Sturmian bounds for H₁₄¹³⁺ as a heptagon with spokes

Nuclei 1–7 (charge 1) are at height z = 0, 0.69 from the z axis, at azimuths 0°, 360/7°, …, 2160/7°; nuclei 8–14 (charge 1) are at height z = 0, 1.05 from the z axis, at azimuths 0°, 360/7°, …, 2160/7°. They are held fixed. An electron in ℝ³, at distances r₁, …, r₁₄ from them, has H = −½Δ − 1/r₁ − … − 1/r₁₄ in atomic units. We enclose its ground energy E.

Bounds are rounded outwards (lower ones down, upper ones up), and the ratios Mv/v up for E's lower bound and down for its upper one. Gaps and percentages of −E come from the printed bounds.

The point group D₇h makes the sites within {1–7} and {8–14} equivalent. The table gives the distances Rᵢⱼ, the potential of the other charges Zⱼ, and ⟨H⟩ (rounded up) in each nucleus's own 1s orbital. Distances, overlaps and matrices are shown rounded, but used unrounded.
site | to 1–7 | to 8–14 | Σ Zⱼ/Rᵢⱼ | 1s energy
1 | 0.599 (×2), 1.08 (×2), 1.35 (×2) | 0.36, 0.822 (×2), 1.38 (×2), 1.70 (×2) | 14.5 | −9.70
8 | 0.36, 0.822 (×2), 1.38 (×2), 1.70 (×2) | 0.911 (×2), 1.64 (×2), 2.05 (×2) | 12.2 | −8.86
Site 1 gives E ≤ −9.70, and merging all 14 units of charge gives E ≥ −98.

In the inner product of −½Δ + k²/2, k/rᵢ = Σₙ Pᵢₙ/n, where Pᵢₙ projects on the n² Sturmians of shell n about site i (hydrogen orbitals, all with exponent k). So H ≥ −k²/2 exactly when K = Σ ZᵢPᵢₙ/n is at most k (Birman–Schwinger). Past shell N, replacing 1/n by 1/(N+1) raises K and gives a lower bound on E, while replacing it by 0 gives an upper bound. As Σₙ Pᵢₙ = 1, either leaves a finite matrix.

For N = 1, K ≤ 7 + ½Σ ZᵢPᵢ₁, and that sum's nonzero eigenvalues are those of Mᵢⱼ = S(Rᵢⱼ)Zⱼ, with the overlap S(R) = (1+kR)e^(−kR). For a positive v, the top one lies between the least and greatest (Mv)ᵢ/vᵢ (Collatz–Wielandt). At k = 7.8, S(0.36) = 0.230, S(0.599) = 0.053, S(0.822) = 0.012, S(0.911) = 0.0066, S(1.08) = 0.0021 and the rest are under 0.0005. Here are M, with its columns summed over equivalent sites, and a v:
M | 1–7 | 8–14 | v | Mv/v
1 | 1.111 | 0.255 | 1 | 1.366
8 | 0.255 | 1.013 | 1 | 1.269
So K ≤ 7 + 1.366/2 ≤ 7.8, and E ≥ −30.42.
For the upper bound, K ≥ Σ ZᵢPᵢ₁. At k = 3.2, S(0.36) = 0.680, S(0.599) = 0.429, S(0.822) = 0.262, S(0.911) = 0.212, S(1.08) = 0.141, S(1.35) = 0.072, S(1.38) = 0.066, S(1.64) = 0.033, S(1.70) = 0.028 and S(2.05) = 0.011. Here are M, with its columns summed over equivalent sites, and a v:
M | 1–7 | 8–14 | v | Mv/v
1 | 2.284 | 1.391 | 3 | 3.210
8 | 1.391 | 1.511 | 2 | 3.597
So K reaches 3.210 ≥ 3.2, and E ≤ −5.12.

For N = 2, K ≤ 14/3 + Σ Zᵢ(2Pᵢ₁/3 + Pᵢ₂/6). The ground state is positive, hence symmetric, which leaves 6 functions: the 1s, the 2s and the 2p that points away from the centroid, each summed over equivalent sites and divided by the root of their number. With w = kR, overlaps along a bond are e^(−w) times −2w²/3 (1s, 2s), 1+w−2w²/3+w³/3 (2s, 2s), 2w(1+w)/3 (1s, facing 2p), w(1+w−w²)/3 (2s, facing 2p), 1+w−w³/3 (parallel 2pσ) and 1+w+w²/3 (2pπ). At k = 6, let G be the Gram matrix, and d be 6 − 14/3 divided by 2Zᵢ/3 or Zᵢ/6. Then G ≤ diag(d) proves K ≤ k.
G | 1s on 1–7 | 2s on 1–7 | 2p on 1–7 | 1s on 8–14 | 2s on 8–14 | 2p on 8–14 | d
1s on 1–7 | 1.282 | −0.587 | −0.370 | 0.456 | −0.621 | −0.766 | 2
2s on 1–7 | −0.587 | 1.934 | 0.509 | −0.621 | 0.922 | 0.550 | 8
2p on 1–7 | −0.370 | 0.509 | 1.792 | 0.490 | −0.028 | 0.210 | 8
1s on 8–14 | 0.456 | −0.621 | 0.490 | 1.056 | −0.176 | −0.093 | 2
2s on 8–14 | −0.621 | 0.922 | −0.028 | −0.176 | 1.379 | 0.185 | 8
2p on 8–14 | −0.766 | 0.550 | 0.210 | −0.093 | 0.185 | 1.216 | 8
diag(d) − G has the positive pivots 0.718, 5.59, 5.90, 0.476, 4.28 and 2.86, so E ≥ −18.

More shells, with k tuned, give these bounds in interval arithmetic. Only functions invariant under D₇h are needed, as the ground state is positive.
N | functions | tail 14/(N+1) | lower | upper | gap/(−E) | time
1 | 2 | 7 | −29.5 | −5.3 | 171% | 10 ms
2 | 6 | 14/3 | −17.9 | −8.4 | 67% | 10 ms
3 | 14 | 7/2 | −15.1 | −11.1 | 28% | 20 ms
4 | 26 | 14/5 | −14.4 | −12.9 | 11% | 20 ms
6 | 68 | 2 | −14.20 | −14.02 | 1.3% | 30 ms
8 | 140 | 14/9 | −14.169 | −14.128 | 0.29% | 30 ms
12 | 406 | 14/13 | −14.1613 | −14.1523 | 0.064% | 0.2 s
16 | 888 | 14/17 | −14.1596 | −14.1559 | 0.026% | 0.8 s
20 | 1650 | 2/3 | −14.1590 | −14.1571 | 0.013% | 3.2 s
From N = 12 to 20 the gap falls like N^−3.0. The upper bound passes site 1's −9.70 by N = 3. An uncertified Ritz calculation in 638 Gaussians gives −14.1580.

A cut only misprices the weight beyond it. Here, uncertified, are the N = 20 trial state's weights ⟨Pᵢₙ⟩ in percent, the Gaussians' ⟨1/rᵢ⟩ = −∂E/∂Zᵢ, and the same derivative of the N = 2 lower bound.
site | n=1 | 2 | 3 | 4 | 5 | n>5 | ⟨1/rᵢ⟩ | at N=2
1 | 14.4 | 26.3 | 28.2 | 19.2 | 8.4 | 3.5 | 1.37 | 2.14
8 | 4.4 | 15.3 | 25.4 | 25.0 | 17.1 | 12.8 | 1.00 | 1.89
So ⟨−½Δ⟩ ≈ −14.16 + 7×1.37 + 7×1.00 ≈ 2.4. Cutting only some sites from 16 shells to 2 drops the lower bound from −14.16 to −15.95 for {8–14} (13% of −E) and −15.11 for {1–7} (6.7%).

Taking one nucleus away, with the others fixed, releases its repulsion less the rise in E:
removed | N | new E | repulsion lost | net energy released
1 | 9 | [−12.985, −12.959] | [14.5205, 14.5206] | [13.320, 13.349]
8 | 9 | [−13.261, −13.238] | [12.2300, 12.2301] | [11.309, 11.334]
Losing nucleus 1 provably releases most among these.